A particle in a convex heptagon

The vertices are A(0, 0), B(5, 0), C(6, 1), D(7, 4), E(5, 5), F(3, 5) and G(1, 4). Bound the lowest eigenvalue λ of the continuum −∇² with hard walls.

Bounds are rounded outwards (lower ones down, upper ones up), and mean energies are rounded up. Gaps and errors come from the printed bounds.

Each side has a linear function d that vanishes on it, and a point's distance from it is d/|∇d|.

side | function | length | value at (7/2, 5/2) | length/distance
AB | d₁ = y | 5 | 5/2 | 2
BC | d₂ = y + 5 − x | √2 | 4 | 1/2
CD | d₃ = y + 17 − 3x | √10 | 9 | 10/9
DE | d₄ = 15 − x − 2y | √5 | 13/2 | 10/13
EF | d₅ = 5 − y | 2 | 5/2 | 4/5
FG | d₆ = x + 7 − 2y | √5 | 11/2 | 10/11
GA | d₇ = 4x − y | √17 | 23/2 | 34/23

The area is S = 27, the perimeter P = 20.172, and the last column adds up to Q = 7.5677. As d₁ + d₅ = 5, the inradius is R ≤ 5/(1 + 1) ≤ 2.500. With j = 2.4048255… the first zero of J₀, the classical inequalities for convex regions give:

name | inequality | bound
Hersch | λ ≥ (π/2R)² | 0.3947
Makai | λ ≥ (πP/4S)² | 0.3443
Faber–Krahn | λ ≥ πj²/S | 0.6729
Pólya–Szegő | λ ≤ j²Q/2S | 0.8105
Pólya | λ ≤ (πP/2S)² | 1.378

Next, |∇ψ|² = (∂yψ)² + (∂xψ)². The longest chords in these directions are 5×(0, 1) (between F and (3, 0)) and 6×(1, 0) (between G and D). On a chord t×v, the squared derivative along v costs at least π²/t², so λ ≥ π²(1/25 + 1/36) ≥ 0.6689.

Barta's bound is the infimum of −∇²φ/φ for a positive φ. With φ = d₁^0.9 d₂^0.1 d₃^0.8 d₄^0.3 d₅^0.7 d₆^0.2 d₇^0.9 that ratio is

0.09/d₁² + 0.18/d₂² + 1.6/d₃² + 1.05/d₄² + 0.21/d₅² + 0.8/d₆² + 1.53/d₇² − 0.18/(d₁d₂) − 1.44/(d₁d₃) + 1.08/(d₁d₄) + 1.26/(d₁d₅) + 0.72/(d₁d₆) + 1.62/(d₁d₇) − 0.64/(d₂d₃) + 0.06/(d₂d₄) + 0.14/(d₂d₅) + 0.12/(d₂d₆) + 0.9/(d₂d₇) − 0.48/(d₃d₄) + 1.12/(d₃d₅) + 1.6/(d₃d₆) + 18.72/(d₃d₇) − 0.84/(d₄d₅) − 0.36/(d₄d₆) + 1.08/(d₄d₇) − 0.56/(d₅d₆) − 1.26/(d₅d₇) − 2.16/(d₆d₇).

Exact Bernstein coefficients on 17 triangles show it to be at least 0.544. At (3.4, 2.8), where d = (2.8, 4.4, 9.6, 6, 2.2, 4.8, 10.8), it is 0.5453. This bound is below Faber–Krahn's.

Crouzeix–Raviart elements prove λ₂ ≥ 1.59, so Temple's bound is mean − variance/(1.59 − mean). The trial states are d₁d₂d₃d₄d₅d₆d₇ times a polynomial. The mean energy and variance below belong to the polynomial that is best for Temple, and Rayleigh's upper bound has its own.

degree | terms | mean | variance | Temple | Rayleigh | gap/Rayleigh | time
0 | 1 | 1.005 | 0.588 | no bound | 1.005 | – | 10 ms
1 | 3 | 0.8481 | 0.3415 | 0.3877 | 0.8222 | 53% | 10 ms
2 | 6 | 0.9373 | 0.2925 | 0.4891 | 0.7736 | 37% | 20 ms
4 | 15 | 0.9534 | 0.25925 | 0.5461 | 0.7416 | 26% | 30 ms
6 | 28 | 0.9588 | 0.2333 | 0.5891 | 0.7325 | 20% | 40 ms
8 | 45 | 0.9636 | 0.21473 | 0.6207 | 0.7297 | 15% | 70 ms

Lehmann–Goerisch with 1026 quintic finite-element functions gives 0.7276552 ≤ λ ≤ 0.7276563. Measured from the latter, Temple's error at degree 8 is about 52 times Rayleigh's. At F, with 153.4°, ψ grows as r^1.17, but these polynomials as r².